Bounds on the magnetization curve of the spin-1/2 Heisenberg antiferromagnet on the body-centred tetragonal lattice, J = (1, 1/3)

Spins 1/2 sit on the infinite body-centred tetragonal lattice (square layers, each over the squares' centres of the last). Its 3D cell has one site (A), and A(0,0,1) is A shifted by (0,0,1) cells. Each cell's six bonds form two symmetry classes:
class 1, J₁ = 1: A–A(0,0,1), A–A(1,−1,0) (in a layer, making sheets)
class 2, J₂ = 1/3: A–A(1,0,0), A–A(0,1,0), A–A(1,0,1), A–A(0,1,1) (between layers, making a connected net)
H = Σ J Sᵢ·Sⱼ − h Σ Sᶻᵢ counts each bond once, with ħ = 1. Bound the ground-state energy per site e at every h ≥ 0, and the field h* at which all spins become polarized.

Decimal bounds and ranges are rounded outwards (lower ends down, upper ends up). Gaps come from the rounded bounds.

Let c₁, c₂ be the mean of ⟨S·S⟩ over each class, and m that of ⟨Sᶻ⟩. Then e = 2c₁ + (4/3)c₂ − hm. A piece with total spin T has Tᶻ ≤ T, so any rising line under its levels, plotted against T, is an operator inequality in Tᶻ. Averaged over the piece's symmetry copies, it holds for these means in any state. S₁, S₂, … are a piece's spins as listed, and a sum of spins shares its letter with its quantum number.

The bond A–A(0,0,1) has levels −3/4, 1/4 at T = 0, 1, so c₁ ≥ max[−3/4, 2m − 3/4].
The bond A–A(1,0,0) likewise gives c₂ ≥ max[−3/4, 2m − 3/4].
(a) On the square pyramid {A, A(1,0,0), A(0,1,1), A(0,1,0), A(1,0,1)}, K = S₂+S₃, L = S₄+S₅ and T = S₁+K+L give S₁·K + S₁·L + K·L = (1/2)T(T+1) − (1/2)L(L+1) − (1/2)K(K+1) − 3/8. Its lowest level for each T is −2, −1/2, 2 at T = 1/2, 3/2, 5/2, and Tᶻ averages to 5m. So
  4c₁ + 4c₂ ≥ max[−2, (15/2)m − 11/4, (25/2)m − 17/4].
(b) On the four-arm star {A, A(0,0,1), A(0,0,−1), A(1,−1,0), A(−1,1,0)}, K = S₂+S₃+S₄+S₅ and T = S₁+K give S₁·K = (1/2)T(T+1) − (1/2)K(K+1) − 3/8. Its lowest level for each T is −1, −3/2, 1 at T = 1/2, 3/2, 5/2, and Tᶻ averages to 5m. So
  4c₁ ≥ max[−3/2, (25/2)m − 21/4].

Minimizing e under these, with c₁ ≤ 1/4, c₂ ≤ 1/4 and |m| ≤ 1/2, gives a broken line:
h | optimal c₁, c₂ | optimal m | e ≥
0 to 5/2 | −3/8, −1/8 | 1/10 | −11/12 − (1/10)h
5/2 to 23/6 | −3/8, 5/128 | 3/16 | −67/96 − (3/16)h
23/6 to 11/2 | −3/20, 1/40 | 3/10 | −4/15 − (3/10)h
above 11/2 | 1/4, 1/4 | 1/2 | 5/6 − (1/2)h
As e is concave in h, and its slope is at least −1/2, only the corners need proof, each by a positive combination of the inequalities:
  h = 0: e = (4/3)(c₁ + c₂) + (2/3)c₁ ≥ −2/3 − 1/4 = −11/12
  h = 5/2: e = (1/6)(8c₁ + 8c₂ − 15m) + (2/3)c₁ ≥ −11/12 − 1/4 = −7/6
  h = 23/6: e = (2/3)(c₁ − 2m) + (1/6)(8c₁ + 8c₂ − 15m) ≥ −1/2 − 11/12 = −17/12
  h = 11/2: e = (2/3)(c₁ − 2m) + (1/6)(8c₁ + 8c₂ − 25m) ≥ −1/2 − 17/12 = −23/12

Trial states give upper bounds. In the cone state the spins have an azimuth advancing by 0°, 180° and 180° per cell along the axes, and one polar angle θ. So e ≤ −(1/2) sin²θ + (5/6) cos²θ − (1/2)h cos θ, which is least at cos θ = (3/16)h, up to 1.
State 1 has all spins up: c₁ = 1/4, c₂ = 1/4 and m = 1/2, so e ≤ 5/6 − (1/2)h.

The pieces are added one at a time below. Gaps are relative to 0.500, the size of the trial energy at h = 0. The last column is what the inequalities allow once e is at most the trial energy, before that is rounded.
h | e ≥ from bonds | with (a) | with (b) | e ≤ | gap | m over its saturated value
0 | −2.500 | −1.167 | −0.917 | −0.500 (cone) | 83% | ≤ 0.48
1 | −2.500 | −1.167 | −1.017 | −0.546 (cone) | 94% | ≤ 0.61
2 | −2.500 | −1.234 | −1.117 | −0.687 (cone) | 86% | ≤ 0.71
3 | −2.500 | −1.334 | −1.261 | −0.921 (cone) | 68% | ≤ 0.80
4 | −2.500 | −1.467 | −1.467 | −1.250 (cone) | 43% | 0.16 to 0.89
5 | −2.500 | −1.767 | −1.767 | −1.671 (cone) | 19% | 0.43 to 0.98

Above h = 11/2 the lower bound equals the polarized state's energy, so h* ≤ 11/2. The cone is lower than that state up to h = 16/3. So 5.333 ≤ h* ≤ 5.500.